Temple and Schur bounds for Fe₂Ni₂ as a cubane

Sites 1, 3 are Fe³⁺ (s = 5/2); sites 2, 4 are Ni²⁺ (s = 1). H = Σ J Sᵢ·Sⱼ over 6 bonds (model values, cm⁻¹):
J = 40 on 1–3, 2–3, 3–4
J = 36 on 1–4
J = 35 on 1–2
J = 4 on 2–4
Bound E(S), the lowest energy of total spin S, and find the ground state's spin.

Bounds are rounded outwards (lower ones down, upper ones up), and the squared elements w and the terms of Schur's sum are rounded up. Errors and differences come from the printed numbers.

With S(…) summing spins, H is H₀ = 4 S₂·S₄ + 35 S₁·S(2,4) + 40 S(1,2,4)·S₃ plus V = S₁·S₄. If S(2,4) and S(1,2,4) have spins a and b, H₀ has Kambe's levels ε = −15.5 a(a+1) − 2.5 b(b+1) + 20 S(S+1) − 336.125. Also S₁·S₄ ≥ −1×(5/2 + 1) = −3.5.

By Weyl, a sector's nth level is at least its nth ε − 3.5; ρ is this bound for n = 2. Its first Kambe state has ⟨H⟩ = η ≥ E, where each bond of V adds J × projection factors × the dot product of the groups it joins. V's squared elements w to other states follow from 6j symbols, and only nonzero ones are listed. Temple gives E ≥ η − Σw/(ρ − η) if η < ρ. The Schur complement gives E ≥ L if L < ρ and Σ w/(ε − 3.5 − L) ≤ η − L.

S = 0, 3 multiplets: (a, b) = (2, 5/2) at ε = −451, (1, 5/2) at −389, (0, 5/2) at −358.
  η = −451 + 1×(1/2)×(−3) = −452.5, and ρ = −392.5.
  To (1, 5/2) at −389: w < 2.66667
  Temple: E ≥ −452.5 − 2.66667/60 ≥ −452.5445.
  Schur: L = −452.5445 works, as 2.66667/60.0445 ≤ 0.0444116 ≤ 0.0445.

S = 1, 7 multiplets: (a, b) = (2, 7/2) at ε = −428.5, (2, 5/2) at −411, (2, 3/2) at −398.5, (1, 7/2) at −366.5, …
  η = −428.5 + 1×(1/2)×(1/2) = −428.25, and ρ = −414.5.
  To (1, 7/2) at −366.5: w = 45/16 = 2.8125
  Temple: E ≥ −428.25 − 2.8125/13.75 ≥ −428.4546.
  Schur: L = −428.2983 works, as 2.8125/58.2983 ≤ 0.04825 ≤ 0.0483.

Diagonalization certifies −452.542342 ≤ E(0) ≤ −452.542341. Errors from that upper end, relative to η − E ≈ −452.5 + 452.542341 = 0.042341, with Schur and Ritz keeping the lowest Kambe states exactly:
  Weyl: ≥ −454.5 (4624%)
  Temple: ≥ −452.5445 (5.1%)
  1 state: ≥ −452.5445 (5.1%), ≤ −452.5 (100%)
  2 states: ≥ −452.542343 (<0.01%), ≤ −452.542299 (0.099%)
With the true second level, about −389.6419, in place of ρ, Temple's formula would give −452.5 − 2.66667/62.8581 ≈ −452.542424, an error of 0.20%.

For other spins Weyl gives E(2) ≥ −374.5 from (2, 9/2), E(3) ≥ −254.5 from (2, 9/2), E(4) ≥ −94.5 from (2, 9/2), and no less for the rest. So S = 0 is lowest, by between −428.2983 + 452.542341 = 24.244041 and −428.25 + 452.542342 = 24.292342 cm⁻¹.